Casimir bounds for Ni₆Cr₃ as a fan of 7 triangles

Sites 1, 2, 4, 5, 7, 8 are Ni²⁺ (s = 1); sites 3, 6, 9 are Cr³⁺ (s = 3/2). H = Σ J Sᵢ·Sⱼ over 15 bonds (model values, cm⁻¹):
J = 16 on 3–9, 6–9
J = 8 on 2–3, 3–4, 5–6, 6–7
J = 4 on 1–2, 4–5, 7–8
J = −4 on 1–9, 2–9, 4–9, 5–9, 7–9, 8–9
Bound E₀, the lowest of its 46,656 energies, by splitting H into solvable pieces.

Bounds are rounded outwards (lower ones down, upper ones up). Gaps, the slack and its shares come from the printed numbers.

If H is a sum of pieces, E₀ is at least the sum of their lowest eigenvalues. S(A) sums the spins on the sites A, so S(A)² = Σ s(s+1) + 2Σ Sᵢ·Sⱼ. Two such spins of sizes a and b, coupled to c (written a ⊗ b → c), have S(A)·S(B) = [c(c+1) − a(a+1) − b(b+1)]/2. Images are under (1 8)(2 7)(3 6)(4 5).

Minimizing each bond, E₀ ≥ −3×4×1×(1 + 1) − 6×4×1×(3/2) − 4×8×1×(3/2 + 1) − 2×16×(3/2)×(3/2 + 1) = −260. That would need S₃·S(2,4,9) = −2×2.5 − 3.75 = −8.75, below its minimum −6.75.

A star is a site with some of its neighbours. A linear program shares the couplings among stars:
  4 S₃·S(2,4,9) ≥ −4×(3/2)×(7/2 + 1) = −27; likewise S₆·S(5,7,9)
  4 S₂·S(1,3) ≥ −4×1×(5/2 + 1) = −14; likewise S₇·S(6,8)
  2 S₃·S(4,9) ≥ −2×(3/2)×(5/2 + 1) = −10.5; likewise S₆·S(5,9)
  2 S₄·S(3,5) ≥ −2×1×(5/2 + 1) = −7; likewise S₅·S(4,6)
  10 S₉·S(3,6) ≥ −10×(3/2)×(3 + 1) = −60
  −4 S₁·S₉ ≥ −4×1×(3/2) = −6; likewise S₈·S₉
  −4 S₂·S₉ ≥ −4×1×(3/2) = −6; likewise S₇·S₉
  −4 S₄·S₉ ≥ −4×1×(3/2) = −6; likewise S₅·S₉
Pairs in several pieces get their full J: 2×4 = 8 on 2–3; 4 + 2×2 = 8 on 3–4; 10 + 4 + 2 = 16 on 3–9; 2×2 = 4 on 4–5 (and pairs equivalent by symmetry). So E₀ ≥ −2×27 − 2×14 − 2×10.5 − 2×7 − 60 − 2×6 − 2×6 − 2×6 = −213. Triangles such as S(1,2,9)² gain nothing. Bicliques such as S(1,3)·S(2,9) gain nothing.

S(A)², S(B)² and S(A)·S(B) commute, so mixed pieces are solvable too, bonded or not:
  8 S₃·S(2,4,9) + S(2,4,9)² is least at 3/2 ⊗ 7/2 → 2: 8×(−6.75) + 15.75 = −38.25 [2 images]
  −4 S₉·S(1,2) + 2 S(1,2)² is least at 3/2 ⊗ 1 → 5/2: −4×1.5 + 2×2 = −2 [2 images]
  8 S₉·S(3,6) ≥ −8×(3/2)×(3 + 1) = −48
  −6 S₉·S(4,5) + 2 S(4,5)² is least at 3/2 ⊗ 2 → 7/2: −6×3 + 2×6 = −6
  −2 S₂·S₄ ≥ −2×1×1 = −2; likewise S₅·S₇
  −2 S₂·S₉ ≥ −2×1×(3/2) = −3; likewise S₇·S₉
Pairs in several pieces get their full J: 2 − 2 = 0 on 2–4; 2 − 2 − 4 = −4 on 2–9; 2×8 = 16 on 3–9; 2 − 6 = −4 on 4–9 (and pairs equivalent by symmetry). Subtract the squares' s(s+1) terms, 2×3.75 + 16×2 = 39.5. So E₀ ≥ −2×38.25 − 2×2 − 48 − 6 − 2×2 − 2×3 − 39.5 = −184.

Any state's mean energy bounds E₀ from above. A collinear state with 3, 6 down frustrates 1–2, 4–5, 7–8 and gives −2×36 − 4×12 − 6×6 + 3×4 = −144. In a coupled state Sᵢ acts as gᵢS(A) (projection theorem), with g = 1 at first. Joining A to B adds the energy K times the product S(A)·S(B), where K = Σ J gᵢgⱼ over the bonds between them:
  Align S(1,8) to 2: g = 1/2.
  Align S(2,4,9) to 7/2: g = 2/7 for s = 1 and 3/7 for s = 3/2, inner bonds −2×4×1.5 = −12.
  Align S(5,7) to 2: g = 1/2.
  S(2,4,9) with S₃, 7/2 ⊗ 3/2 → 2: product (6 − 15.75 − 3.75)/2 = −6.75, K = 2×8×(2/7) + 16×(3/7) = 80/7, energy −540/7; g scales by (15.75 − 6.75)/6 = 3/2 and −1/2.
  S(2,3,4,9) with S(5,7), 2 ⊗ 2 → 4: product (20 − 6 − 6)/2 = 4, K = 4×(3/7)×(1/2) − 2×4×(1/2)×(9/14) = −12/7, energy −48/7; g scales by 1/2 and 1/2.
  S(2,3,4,5,7,9) with S₆, 4 ⊗ 3/2 → 5/2: product (8.75 − 20 − 3.75)/2 = −7.5, K = 2×8×(1/4) + 16×(9/28) = 64/7, energy −480/7; g scales by (20 − 7.5)/8.75 = 10/7 and −3/7.
  S(1,8) with S(2…7,9), 2 ⊗ 5/2 → 9/2: product (24.75 − 6 − 8.75)/2 = 5, K = 4×(15/49)×(1/2) − 2×4×(45/98)×(1/2) + 4×(5/14)×(1/2) = −25/49, energy −125/49.
So E₀ ≤ −12 − 540/7 − 48/7 − 480/7 − 125/49 = −8189/49, with S = 9/2.

method | certified E₀ | relative gap to −171.92
15 bonds | ≥ −260.00 | 51%
+ 273 stars | ≥ −213.00 | 24%
+ 7 triangles | ≥ −213.00 | 24%
+ 6 bicliques | ≥ −213.00 | 24%
10 pieces as above | ≥ −184.00 | 7.0%
SDP, ⟨O†O⟩ ≥ 0 for O linear in the spins (20 moments, <0.1 s) | ≥ −249.40 | 45%
SDP, O quadratic (366 moments, 0.3 s) | ≥ −173.57 | 0.96%
collinear | ≤ −144.00 | 16%
coupled | ≤ −167.12 | 2.8%
matrix-product state (74 multiplets kept, S = 5/2, 1 s) | ≤ −171.92 | 0

Uncertified ⟨Sᵢ·Sⱼ⟩, averaged over images, in the matrix-product state (coupled state in brackets): −0.78 (0.83) on 1–2, 0.001 (1.15) on 1–9, −1.72 (−1.90) on 2–3, 1.24 (1.39) on 2–9, −1.93 (−1.90) on 3–4, −2.81 (−2.65) on 3–9, 0.87 (0.86) on 4–5, 1.40 (1.39) on 4–9. The last split's slack, −171.92 + 184 = 12.08, divides among its pieces by how far their means in that state (from unrounded correlations) exceed their minima:
piece | mean | minimum | share with images
−4 S₉·S(1,2) + 2 S(1,2)² | −0.07 | −2 | 32%
8 S₉·S(3,6) | −44.9 | −48 | 26%
8 S₃·S(2,4,9) + S(2,4,9)² | −36.72 | −38.25 | 25%
−2 S₂·S₉ | −2.48 | −3 | 9%
−6 S₉·S(4,5) + 2 S(4,5)² | −5.26 | −6 | 6%
−2 S₂·S₄ | −1.87 | −2 | 2%